Quantum Max Cut on a polyhedron of 9 triangles and 3 pentagons

On 11 qubits, hᵢⱼ = (1 − SWAPᵢⱼ)/2 projects on a singlet. Bound the top eigenvalue λ of Σ hᵢⱼ over the 21 edges 1–2, 1–6, 1–7, 2–3, 2–11, 3–4, 3–5, 4–5, 4–8, 4–10, 5–6, 5–8, 6–7, 6–8, 7–8, 7–9, 8–9, 8–10, 9–10, 9–11, 10–11.

Bounds are rounded outwards (lower ones down, upper ones up). Percentages come from the printed bounds, and the share of λ that the matching achieves is rounded down.

Any state's score bounds λ from below. A maximum cut, {1,3,5,7,8,10,11} | {2,4,6,9}, misses 1–7, 3–5, 5–8, 7–8, 8–10, 10–11, and scores 15/2 as a product state. Singlets on the matching 2–11, 3–5, 4–10, 6–8, 7–9 leave 1/4 on the other edges, and score 5 + 16/4 = 9.

From above, a star of d edges has Σh ≤ (d+1)/2, so the positive parts of 2⟨h⟩ − 1 form a fractional matching. Its dual, yᵢ + yⱼ ≥ 1 with y = 1/2 on every vertex, gives λ ≤ (21 + 5.5)/2 = 13.25.

Squares of Hermitian operators are nonnegative, and expand by h² = h and {hᵢⱼ, hᵢₖ} = (hᵢⱼ + hᵢₖ − hⱼₖ)/2. Images are under the 6 symmetries generated by (1 11)(4 5)(6 10)(7 9) and (1 11 3)(4 6 9)(5 7 10).
  (2 − (h₁,₂ + h₂,₃ + h₂,₁₁))² = 4 − 2(h₁,₂ + h₂,₃ + h₂,₁₁) − 0.5(h₁,₃ + h₁,₁₁ + h₃,₁₁), weight 3
  (3 − 2(h₁,₆ + h₁,₇ + h₆,₇))² = 9 − 6(h₁,₆ + h₁,₇ + h₆,₇), weight 1, 3 images
  (3 − 2(h₄,₈ + h₄,₁₀ + h₈,₁₀))² = 9 − 6(h₄,₈ + h₄,₁₀ + h₈,₁₀), weight 1, 3 images
The weighted sum is ≥ 0, with constant 3×4 + 3×9 + 3×9 = 66. Dropping non-edges, each coefficient of −h should reach 6:
  1–2, 2–3, 2–11: 3×2 = 6
  1–6, 1–7, 3–4, 3–5, 9–11, 10–11: 6
  4–5, 6–7, 9–10: 6
  4–8, 5–8, 6–8, 7–8, 8–9, 8–10: 6
  4–10, 5–6, 7–9: 6
So λ ≤ 66/6 = 11.

Diagonalization certifies 10.3816 ≤ λ ≤ 10.3817. Measured from the lower end, the stars are 28% off and these squares 6.0%. At level k of a hierarchy, a semidefinite program finds the best sum of squares of degree-k polynomials in Paulis or swaps:
  Pauli level 1 (13 moments): λ ≤ 14.2501, 37% off
  swap level 1 (193 moments): λ ≤ 10.8629, 4.6% off
  Pauli level 2 (193 moments, 0.1 s): λ ≤ 10.6401, 2.5% off
  swap level 1 plus products of two edges (1008 moments, 2 s): λ ≤ 10.3837, 0.020% off

Uncertified ⟨h⟩ at swap level 1 (in brackets, the top eigenstate), for one edge of each symmetry class: 0.64 (0.65) on 1–2, 0.54 (0.40) on 1–6, 0.41 (0.59) on 4–5, 0.44 (0.41) on 4–8, 0.62 (0.59) on 4–10. The relaxation puts 17.825 on the 55 pairs within {1…11}, where a total spin ≥ 1/2 allows (11 − 1)(11 + 3)/8 = 17.5. That constraint alone gives 10.7761, closing 18% of the gap.

Total spin 11/2 scores 0. For each lower total spin S, the top eigenvalue, and its bound from swap level 1 with ⟨hS²⟩ = S(S+1)⟨h⟩ imposed:
  S = 9/2, irrep [10,1], dimension 11 − 1 = 10: x/2 ≈ 3.637, where x³ − 14x² + 58x − 66 = 0; bound 3.640
  S = 7/2, irrep [9,2], dimension 55 − 11 = 44: 6.134; bound 6.347
  S = 5/2, irrep [8,3], dimension 165 − 55 = 110: 8.086; bound 8.476
  S = 3/2, irrep [7,4], dimension 330 − 165 = 165: 9.601; bound 9.923
  S = 1/2, irrep [6,5], dimension 462 − 330 = 132: 10.382; bound 10.776
Only S = 1/2 has a bound reaching λ.

By the printed squares alone, the matching achieves 9/11 ≥ 81.8% of λ.